6 repelling beads joined by 5 springs into a tree

Classical beads a to f move in a plane. Each of the springs ab, bc, bf, cd, ce has the energy r²/2, and each of the 15 pairs of beads adds −ln r, r being their distance. Springs can cross. Enclose the lowest energy E₀.

Bounds are rounded outwards (lower ones down, upper ones up), the best c down, and energies in other dimensions up. Unless stated otherwise, gaps come from the printed bounds.

For any w > 0, −ln r ≥ m(w) − wr²/2 with m = (1 + ln w)/2, and equality at w = 1/r². Giving each pair a weight w leaves Σ m(w) plus a quadratic form in the positions, with the matrix Ω = L − L(w), where L is the springs' graph Laplacian and L(w) that of the weights. So Ω ⪰ 0 proves E₀ ≥ Σ m(w).

Equal weights. The degrees are 1, 3, 3, 1, 1, 1, and det(λ − L) = λ(λ − 1)²(λ − 3)(λ² − 5λ + 2). Its lowest nonzero root, 0.43845, must cover the eigenvalue 6w of L(w), so w = 0.07307 (rounded down) and E₀ ≥ −12.13.

Paths. There are 5, 6, 4 pairs at graph distances D = 1, 2, 3. Try w = c/D². By Cauchy–Schwarz a pair's r² is at most D times the sum of r² along a shortest path, so it loads each spring there by c/D, shared equally among such paths. The loads, divided by c, are
bc: 1 + 4/2 + 4/3 = 4.3333
ab bf cd ce: 1 + 2/2 + 2/3 = 2.6667
Loads up to 1 keep Ω ⪰ 0, so c ≈ 0.2308. The unrounded c gives m ≈ −0.2332, −0.9263, −1.3318 and E₀ ≥ −12.06. Testing Ω directly allows c = 0.324, for −9.51.

Free weights. E is convex in the Gram matrix of the beads, so its minimum in 5 dimensions is easy to find, and its unrounded distances give the best w, here rounded down.
pairs | D | r | w | m | r in 2D
ab bf cd ce | 1 | 1.561 | 0.41 | 0.0542 | 1.56
bc | 1 | 2.292 | 0.19 | −0.3304 | 2.30
ac bd be cf | 2 | 3.582 | 0.0779 | −0.7762 | 3.59
af de | 2 | 2.171 | 0.212 | −0.2756 | 2.15
ad ae df ef | 3 | 4.789 | 0.0436 | −1.0663 | 4.55–5.04
Ω has the diagonal 0.213, 1.834, 1.834, 0.213, 0.213, 0.213, and exact elimination finds only the positive pivots 0.213, 0.199, 0.03, 0.0005, 0.0002. So E₀ ≥ −8.035. Weights of 14 digits (<0.01 s) give −8.030, and with the best of 150 descents in 2D,
−8.030 ≤ E₀ ≤ −8.019.

Relative to the spring energy, which the virial theorem fixes at 7.5, the gap is 55% with equal weights, 54% with paths, 20% with the best c and 0.15% with free weights. The relaxed optimum spans 3 dimensions (numerically), with Σx² = 23.2, 2.36, 2.36 along its principal axes. The trial has Σx² = 23.4, 4.63. Of the gap, from unrounded values, 0.1% is the quadratic form Ω, and the tangents lose 99.9%, led by the rows of ad (98.0%) and af (1.6%). The best energies found in 1D (−6.537) and in 3D (−8.029) obey the same bound.